Masses 1, 2 and 10 with charges 1, 3 and 1 in a 2D trap, at coupling 0.2

In the 2D continuum (ħ = 1), with no exchange symmetry imposed,
H = p₁²/2 + p₂²/4 + p₃²/20 + r₁²/2 + 3r₂²/2 + r₃²/2 + 0.6/r₁₂ + 0.2/r₁₃ + 0.6/r₂₃.
Bound the lowest energy E.

Final and intermediate bounds are rounded outwards (lower ones down, upper ones up), with their coefficients rounded in the safe direction. Gaps come from the printed bounds.

1. No repulsion. Dropping the positive repulsion leaves independent oscillators, so E ≥ (1 + √6/2 + √10/10) ≥ 2.540.

2. Tangents. By convexity in r², g/r ≥ 3g/(2d) − gr²/(2d³):
d = 1.4: 0.6/r₁₂ ≥ 0.6428 − 0.219r₁₂²/2
d = 1.3: 0.2/r₁₃ ≥ 0.2307 − 0.092r₁₃²/2
d = 1.1: 0.6/r₂₃ ≥ 0.8181 − 0.451r₂₃²/2
The potential is then at least 1.6916 + Σ Kᵢⱼrᵢ·rⱼ/2, with K = [0.689, 0.219, 0.092; 0.219, 2.33, 0.451; 0.092, 0.451, 0.457].

3. A sum of squares. For symmetric B and the mass matrix M, Σ ‖(∇ⱼ + (Br)ⱼ)ψ‖²/(2mⱼ) ≥ 0 says that the kinetic energy plus r·BM⁻¹Br/2 is at least Σ Bᵢᵢ/mᵢ. B = [0.81, 0.11, 0.07; 0.11, 2.14, 0.35; 0.07, 0.35, 1.93] leaves
K − BM⁻¹B = [0.02636, 0.00975, 0.00254; 0.00975, 0.01585, 0.00125; 0.00254, 0.00125, 0.01836],
which is diagonally dominant, hence nonnegative. Dropping it, E ≥ 1.6916 + (0.81 + 2.14/2 + 1.93/10) ≥ 3.764.

4. A Gaussian trial state. In exp(−r·Cr/20), ⟨pᵢ²⟩ = Cᵢᵢ/10, and each Cartesian component has the covariance 5C⁻¹. A component of rᵢⱼ has the variance σ² = 5(C⁻¹ᵢᵢ + C⁻¹ⱼⱼ − 2C⁻¹ᵢⱼ), and ⟨1/rᵢⱼ⟩ = √(π/2)/σ. Take C = [7, 2, 1; 2, 20, 5; 1, 5, 15], whose leading minors are 7, 136, 1865, with C⁻¹ = [275, −25, −10; −25, 104, −33; −10, −33, 136]/1865.
Kinetic energy: 0.05(7 + 20/2 + 15/10) = 0.925
Trap: 5(275 + 3·104 + 136)/1865 ≤ 1.9384
Repulsion: √(186.5π)·(0.6/√429 + 0.2/√431 + 0.6/√306) ≤ 1.7647
So E ≤ 0.925 + 1.9384 + 1.7647 ≤ 4.629.

Result: 3.764 ≤ E ≤ 4.629. The gap is 41.4% of the trial energy's rise above step 1, 2.089.

Second case. With no exchange symmetry imposed,
H = p₁²/2 + p₂²/4 + p₃²/20 + r₁²/2 + 3r₂²/2 + r₃²/2 + 1.5/r₁₂ + 0.5/r₁₃ + 1.5/r₂₃.

1. No repulsion. As in the last case.

2. Tangents. By convexity in r², g/r ≥ 3g/(2d) − gr²/(2d³):
d = 1.6: 1.5/r₁₂ ≥ 1.4062 − 0.367r₁₂²/2
d = 1.6: 0.5/r₁₃ ≥ 0.4687 − 0.123r₁₃²/2
d = 1.4: 1.5/r₂₃ ≥ 1.6071 − 0.547r₂₃²/2
The potential is then at least 3.482 + Σ Kᵢⱼrᵢ·rⱼ/2, with K = [0.51, 0.367, 0.123; 0.367, 2.086, 0.547; 0.123, 0.547, 0.33].

3. A sum of squares. B = [0.69, 0.21, 0.09; 0.21, 2, 0.46; 0.09, 0.46, 1.44] leaves
K − BM⁻¹B = [0.01104, 0.00796, −0.00036; 0.00796, 0.02074, 0.00186; −0.00036, 0.00186, 0.00874],
which is diagonally dominant, hence nonnegative. Dropping it, E ≥ 3.482 + (0.69 + 2/2 + 1.44/10) = 5.316.

4. A Gaussian trial state. Take C = [6, 3, 1; 3, 19, 5; 1, 5, 12], whose leading minors are 6, 105, 1121, with C⁻¹ = [203, −31, −4; −31, 71, −27; −4, −27, 105]/1121.
Kinetic energy: 0.05(6 + 19/2 + 12/10) = 0.835
Trap: 5(203 + 3·71 + 105)/1121 ≤ 2.3239
Repulsion: √(112.1π)·(1.5/√336 + 0.5/√316 + 1.5/√230) ≤ 3.9197
So E ≤ 0.835 + 2.3239 + 3.9197 ≤ 7.079.

Result: 5.316 ≤ E ≤ 7.079. The gap is 38.8% of the trial energy's rise above step 1, 4.539.

Third case. With no exchange symmetry imposed,
H = p₁²/2 + p₂²/4 + p₃²/20 + r₁²/2 + 3r₂²/2 + r₃²/2 + 3/r₁₂ + 1/r₁₃ + 3/r₂₃.

1. No repulsion. As in the last case.

2. Tangents. By convexity in r², g/r ≥ 3g/(2d) − gr²/(2d³):
d = 1.8304: 3/r₁₂ ≥ 2.4584 − 0.490r₁₂²/2
d = 2: 1/r₁₃ ≥ 0.75 − 0.125r₁₃²/2
d = 1.73: 3/r₂₃ ≥ 2.6011 − 0.580r₂₃²/2
The potential is then at least 5.8095 + Σ Kᵢⱼrᵢ·rⱼ/2, with K = [0.385, 0.49, 0.125; 0.49, 1.93, 0.58; 0.125, 0.58, 0.295].

3. A sum of squares. B = [0.57, 0.32, 0.06; 0.32, 1.89, 0.52; 0.06, 0.52, 1.22] leaves
K − BM⁻¹B = [0.00854, 0.00208, 0.00028; 0.00208, 0.01451, 0.00596; 0.00028, 0.00596, 0.00736],
which is diagonally dominant, hence nonnegative. Dropping it, E ≥ 5.8095 + (0.57 + 1.89/2 + 1.22/10) ≥ 7.446.

4. A Gaussian trial state. Take C = [5, 4, 0; 4, 18, 6; 0, 6, 13], whose leading minors are 5, 74, 782, with C⁻¹ = [198, −52, 24; −52, 65, −30; 24, −30, 74]/782.
Kinetic energy: 0.05(5 + 18/2 + 13/10) = 0.765
Trap: 5(198 + 3·65 + 74)/782 ≤ 2.9860
Repulsion: √(78.2π)·(3/√367 + 1/√224 + 3/√199) ≤ 6.8351
So E ≤ 0.765 + 2.9860 + 6.8351 ≤ 10.587.

Result: 7.446 ≤ E ≤ 10.587. The gap is 39.0% of the trial energy's rise above step 1, 8.047.